The best order of 7 unequal inverse-square repellers on a ring

7 classical particles move on a circle of radius 1: 2 of kind A (charge q = 3), 4 of kind B (charge q = 4) and 1 of kind C (charge q = 9). A pair at chord distance r adds qq′/r². Find the order in the ground state, and enclose its energy E₀.

Bounds, including the cost of other orders, are rounded outwards (lower ones down, upper ones up), and the closest rival's energy down and its slack up. Percentages come from the printed bounds.

Clusters first. Each pair is best off diametrically opposite, which gives AA 1 × 2.25, AB 8 × 3, AC 2 × 6.75, BB 6 × 4, BC 4 × 9. So E₀ ≥ 99.75. The sum of a triple's three such pair energies has the minimum (certified as below) AAB 10.968 (×4), AAC 20.250 (×1), ABB 13.292 (×12), ABC 24.235 (×8), BBB 16.000 (×4), BBC 28.718 (×6). Each pair lies in 5 triples, and dividing the total by 5 gives E₀ ≥ 130.76. The 35 clusters of 4, divided by 10, give 161.66. The 21 clusters of 5, divided by 10, give 192.53.

In a fixed cyclic order a pair's angle θ stays between 0 and 2π, and with r = 2 sin(θ/2) its energy has a second derivative of at least (1/8)qq′. Under shifts δ with Σqδ = 0, the pairs' Taylor terms ½ × (1/8)qq′(δ − δ′)² add up to (31/16)Σqδ², as Σq = 31. So trial angles with net torques G (per radian) bound their whole order by E ≥ E_trial − Σ (4/31)G²/q. Take ABBBBAC at 0, 46.4, 96, 145.6, 195.2, 241.6, 300.8 degrees. For each later particle, a row gives the distance, the pair energy and the torque on that particle, each calculated from the angles.
A₁ | 0.788, 19.33111, 45.1029 | 1.486, 5.43218, 4.8912 | 1.911, 3.28747, 1.0176 | 1.982, 3.05341, −0.4074 | 1.718, 3.04956, −1.8179 | 0.988, 27.66636, −48.7016
B₂ | 0.839, 22.73502, 49.2031 | 1.523, 6.89726, 5.87 | 1.926, 4.31182, 1.2039 | 1.982, 3.05341, −0.4074 | 1.593, 14.18529, −10.7672
B₃ | 0.839, 22.73502, 49.2031 | 1.523, 6.89726, 5.87 | 1.911, 3.28747, 1.0176 | 1.953, 9.43506, −2.0744
B₄ | 0.839, 22.73502, 49.2031 | 1.486, 5.43218, 4.8912 | 1.953, 9.43506, 2.0744
B₅ | 0.788, 19.33111, 45.1029 | 1.593, 14.18529, 10.7672
A₆ | 0.988, 27.66636, 48.7016
particle | G | slack
A₁ | −0.0848 | 0.000309
B₂ | 0.0005 | 8.06×10⁻⁹
B₃ | 0.078 | 0.000196
B₄ | −0.078 | 0.000196
B₅ | −0.0005 | 8.06×10⁻⁹
A₆ | 0.0848 | 0.000309
C₇ | 0 | 0
The rows' pair energies sum to 61.82009 + 51.1828 + 42.35481 + 37.60226 + 33.5164 + 27.66636. The minimum for ABBBBAC is therefore in [254.1417, 254.1428].

trial for ABBBBAC | lower | upper | gap/E₀
equal spacing | 117 | 260 | 56%
equilibrium rounded to 5° | 248.2 | 254.3 | 2.4%
equilibrium rounded to 1° | 252.9 | 254.2 | 0.51%
equilibrium rounded to 0.1° | 254.1417 | 254.1428 | 0.00043%
Measured from the final upper bound, the cluster bounds leave 61%, 49%, 36% and 24%.

The closest rival, ABBBABC, taken at 0, 46.4, 95.9, 145.4, 191.1, 237.3, 300.8, has the torques 0.015, −0.207, 0.395, −0.323, 0.265, −0.281, 0.136, so it can't go below its energy less its slack, 254.566 − 0.016 = 254.55. Certifying all 9 orders (up to rotation and reflection) at their equilibria, in interval arithmetic, took 0.03 s.
rank | order | spacings, each to the nearest degree | E, at least
1 | ABBBBAC | 46, 50, 50, 50, 46, 59, 59 | 254.1426
2 | ABBBABC | 46, 50, 49, 46, 46, 64, 59 | 254.566
3 | ABBABBC | 46, 49, 46, 46, 50, 64, 59 | 254.645
4 | ABABBBC | 46, 46, 46, 50, 50, 64, 59 | 254.656
5 | AABBBBC | 43, 46, 49, 50, 50, 64, 59 | 254.673
6 | ABBABCB | 46, 49, 46, 46, 64, 64, 46 | 254.998
7 | ABABBCB | 46, 45, 46, 50, 64, 64, 46 | 255.093
8 | AABBBCB | 42, 45, 49, 50, 64, 63, 46 | 255.21
9 | AABBCBB | 42, 45, 50, 64, 64, 50, 45 | 255.29
The first equilibrium's energy is at most 254.1427. So 254.1426 ≤ E₀ ≤ 254.1427, and the ground state is ABBBBAC. Any inequivalent order costs at least 0.42 more, about 0.17% of E₀.